Bounds on the lowest ²A₁ and ⁴E levels of He₂H₃⁴⁺ (centred tetrahedron, R = 1 bohr)

Three electrons move in the continuum around fixed nuclei: He(2), H(1), H(2) and H(3) form a regular tetrahedron, at a distance R from He(1) at its centre, where R = 1. In atomic units Ĥ = h₁ + h₂ + h₃ + 1/r₁₂ + 1/r₁₃ + 1/r₂₃, with h = −∇²/2 − 2/r_He(1) − 2/r_He(2) − 1/r_H(1) − 1/r_H(2) − 1/r_H(3). Energies omit the nuclear repulsion, 3·2/1 + 4/1 + 3·1/1.633 + 3·2/1.633 ≈ 15.511. The point group is C3v, with He(1) at (0, 0, 0.14), He(2) at (0, 0, −0.86) and H(1) at (0.94, 0, 0.48) and the others placed by symmetry. In each of the sectors ²A₁ (totally symmetric) and ⁴E (transforming like x), the levels are E₀ ≤ E₁ ≤ …, with each multiplet counted once. Enclose E₀.

Bounds are rounded outwards (lower ones and ρ down, upper ones up). Percentage gaps come from the printed numbers.

The simplest bound unites the centres. With the hydrogen-like g_A = −∇²/2 − 7/r_A, h = (2/7)g_He(1) + (2/7)g_He(2) + (1/7)g_H(1) + (1/7)g_H(2) + (1/7)g_H(3), so dropping the repulsion and filling each g's shells gives at least −55.125 for doublets (1s² 2s) and −36.75 for quartets (1s 2s 2p). The states of h below −1.09 are counted by the eigenvalues above 1 of its Birman–Schwinger kernel. Expanding that in 1925 Sturmians, with a bound on the rest, shows that eigenvalue number 31 is at most 0.969, so there are only 30: 11×a₁ + 9×e + a₂. Gaussian orbitals |i⟩ approximate those, and 4×a₁ + 3×e more allow for correlation. Bounds on their residuals prove h ≥ Σ eᵢ|i⟩⟨i| − 1.09(1 − P), where P projects on all 40. These are the main ones used below, with their radius about the centre of charge, their mean inverse distance from each kind of centre (which shows where they sit) and their e:

orbital | √⟨r²⟩ | ⟨1/r_He(1)⟩ | ⟨1/r_He(2)⟩ | ⟨1/r_H(1)⟩ | e
1a₁ | 0.740 | 2.10 | 1.28 | 0.92 | −6.990
2a₁ | 1.09 | 1.18 | 1.85 | 0.76 | −4.975
1e | 1.25 | 1.01 | 0.74 | 0.93 | −4.097
3a₁ | 1.61 | 1.14 | 0.68 | 0.75 | −3.358
4a₁ | 1.7 | 0.73 | 0.79 | 0.66 | −2.704
2e | 1.7 | 0.69 | 0.74 | 0.67 | −2.628
3e | 1.9 | 0.64 | 0.57 | 0.62 | −2.414
1a₂ | 2.8 | 0.42 | 0.39 | 0.42 | −1.490

Without repulsion a configuration has its bare energy, the sum of its e. Bazley's projection restores part of the repulsion: by Cauchy–Schwarz, 1/r₁₂ is at least the operator that is (Q r₁₂ Q)⁻¹ on a set Q of orbital pairs and 0 elsewhere. One use of it is to split Ĥ into pairs, as half the sum of hᵢ + hⱼ + 2/rᵢⱼ. Each term is then above −10.410 (³A₁) as a triplet and −11.649 (¹A₁) as a singlet. That gives (3/4)(−10.410 − 11.649) ≥ −16.545 for doublets, which have on average 3/2 pairs of each kind, and (3/2)(−10.410) ≥ −15.615 for quartets, whose three pairs are all triplets. With the three projected repulsions kept together, a state with an electron outside P is only known to lie above the other two electrons' bound plus that electron's −1.09. That is a ceiling on the bounds, at −12.753 − 1.09 = −13.843 for doublets and −11.170 − 1.09 = −12.260 for quartets. With all pairs in Q, the sectors with the lowest bounds are:

sector | lowest configuration | bare | configurations | E₀ ≥
²A₁ | (1a₁)² 2a₁ | −6.990 − 6.990 − 4.975 = −18.955 | 4011 | −16.009
²E | (1a₁)² 1e | −6.990 − 6.990 − 4.097 = −18.077 | 7104 | −15.318
²A₂ | (1a₁)² 1a₂ | −6.990 − 6.990 − 1.490 = −15.470 | 3101 | ceiling
⁴E | 1a₁ 2a₁ 1e | −6.990 − 4.975 − 4.097 = −16.062 | 3288 | −13.863
⁴A₁ | 1a₁ 2a₁ 3a₁ | −6.990 − 4.975 − 3.358 = −15.323 | 1743 | −13.308
⁴A₂ | 1a₁ (1e)² | −6.990 − 4.097 − 4.097 = −15.184 | 1561 | −13.061

The next bare energies in ²A₁ are (1a₁)² 3a₁ at −17.338, 1a₁ (2a₁)² at −16.940 and (1a₁)² 4a₁ at −16.684. The next bare energies in ⁴E are 1a₁ 2a₁ 2e at −14.593, 1a₁ 1e 3a₁ at −14.445 and 1a₁ 2a₁ 3e at −14.379. With Q limited to pairs of the lowest orbitals (53 s in all), the ceiling and the first two levels' bounds are:

orbitals | ²A₁ ceiling | E₀ ≥ | E₁ ≥ | ⁴E ceiling | E₀ ≥ | E₁ ≥
2 | −13.992 | −16.286 | −16.261 | −12.333 | −15.341 | −14.447
4 | −13.975 | −16.268 | −16.244 | −12.333 | −14.029 | −13.872
5 | −13.930 | −16.209 | −15.545 | −12.313 | −14.001 | −13.852
8 | −13.928 | −16.189 | −15.101 | −12.308 | −13.981 | −13.633
13 | −13.919 | −16.154 | −14.930 | −12.296 | −13.942 | −12.750
19 | −13.909 | −16.141 | −14.906 | −12.292 | −13.936 | −12.713
30 | −13.902 | −16.122 | −14.888 | −12.286 | −13.921 | −12.701
34 | −13.895 | −16.100 | −14.878 | −12.283 | −13.910 | −12.685
40 | −13.843 | −16.009 | −14.785 | −12.260 | −13.863 | −12.656

For a normalized ψ of K symmetrized correlated Gaussians, λ = ⟨Ĥ⟩ is an upper bound and r = (Ĥ − λ)ψ is the residual. If λ < ρ ≤ E₁, then (Ĥ − E₀)(Ĥ − ρ) ≥ 0, which gives Temple's E₀ ≥ λ − ‖r‖²/(ρ − λ). Even with half its kinetic energy, h is certified to stay above −9.4. So with T the electrons' kinetic energy and any s > 0, Ĥ + c ≥ (T + s)/2 for c = 28.2 + s/2. Dividing the product by Ĥ + c discounts the residual's short wavelengths, and gives the weighted bound E₀ ≥ λ − μ(ρ + c)/(ρ − λ) for a certified μ ≥ 2⟨r|(T + s)⁻¹|r⟩. Both norms are rounded up far enough to cover the rounding of λ.

²A₁ has ρ = −14.785, s = 5 and c = 30.7:

K | λ | ‖r‖² | μ | Temple's bound | weighted bound | seconds
1 | −15.078 | 17.8 | 0.981 | −75.9 | −68.364 | 0.3
2 | −15.363 | 17.3 | 0.708 | −45.3 | −34.858 | 0.5
4 | −15.627 | 14.8 | 0.375 | −33.3 | −22.716 | 1.1
8 | −15.789 | 11.1 | 0.190 | −26.9 | −18.801 | 3.2
16 | −15.854 | 8.68 | 0.0884 | −23.98 | −17.171 | 9.2
32 | −15.887 | 5.12 | 0.0319 | −20.54 | −16.348 | 28
64 | −15.899 | 3.18 | 0.00949 | −18.76 | −16.035 | 100

In the last row ρ − λ = 1.114, so the weighted bound subtracts 0.00949·15.915/1.114 ≤ 0.136.

⁴E has ρ = −12.656, s = 5 and c = 30.7:

K | λ | ‖r‖² | μ | Temple's bound | weighted bound | seconds
1 | −13.162 | 13.2 | 0.782 | −39.3 | −41.049 | 0.3
2 | −13.387 | 12.5 | 0.531 | −30.5 | −26.495 | 0.5
4 | −13.608 | 11.4 | 0.309 | −25.6 | −19.465 | 1.2
8 | −13.745 | 8.02 | 0.134 | −21.11 | −15.966 | 3.1
16 | −13.797 | 5.91 | 0.0581 | −18.98 | −14.716 | 8.3
32 | −13.819 | 3.16 | 0.0212 | −16.54 | −14.148 | 28
64 | −13.8280 | 2.10 | 0.00631 | −15.62 | −13.9252 | 98

In the last row ρ − λ = 1.1720, so the weighted bound subtracts 0.00631·18.044/1.1720 ≤ 0.0972.

Here are the lower bounds together. In brackets is each one's gap to the best upper bound, relative to the ionization energy (the ion's ground energy, from a separate trial function, less this level's upper bound: −12.691 + 15.899 = 3.208 for ²A₁) and the mean electron repulsion (2.117 for ⁴E).

method | ²A₁ | ⁴E
united centres | −55.125 (1223%) | −36.75 (1083%)
bare | −18.955 (95%) | −16.062 (106%)
pairs | −16.545 (20%) | −15.615 (84%)
Bazley, 40 orbitals | −16.009 (3.4%) | −13.863 (1.7%)
Temple | −18.76 (89%) | −15.62 (85%)
weighted | −16.035 (4.2%) | −13.9252 (4.6%)
E₀ ∈ | [−16.009, −15.899] | [−13.863, −13.8280]

⁴E − ²A₁ is in [2.036, 2.1810], and the first row whose bound on ⁴E proves that order is "pairs". Adding at least 15.511 for the centres puts ²A₁ above −0.498, at least 4.349 above separated ground-state He + He⁺ + H⁺ + H⁺ + H⁺ (at most −(2 − 5/16)² − 2 ≤ −4.847, by a screened 1s² trial function). Adding at least 15.511 for the centres puts ⁴E above 1.648, at least 6.148 above separated ground-state He⁺ + He⁺ + H + H⁺ + H⁺ (−2 − 2 − 1/2 = −4.5). The lowest doublet is ²A₁, as the same methods give ²E ≥ −15.318 and at least −13.843 in every other sector. The lowest quartet is ⁴E, as the same methods give ⁴A₁ ≥ −13.308 and ⁴A₂ ≥ −13.061. The last trial functions have these means, which are not bounds (Σ runs over the electrons or their pairs, and equivalent centres are averaged):

state | kinetic energy | r₁₂ | Σ1/rᵢⱼ | Σ1/r_He(1) | Σ1/r_He(2) | Σ1/r_H(1)
²A₁ | 6.925 | 1.34 | 2.819 | 4.833 | 4.116 | 2.582
⁴E | 7.100 | 1.63 | 2.117 | 3.974 | 3.711 | 2.558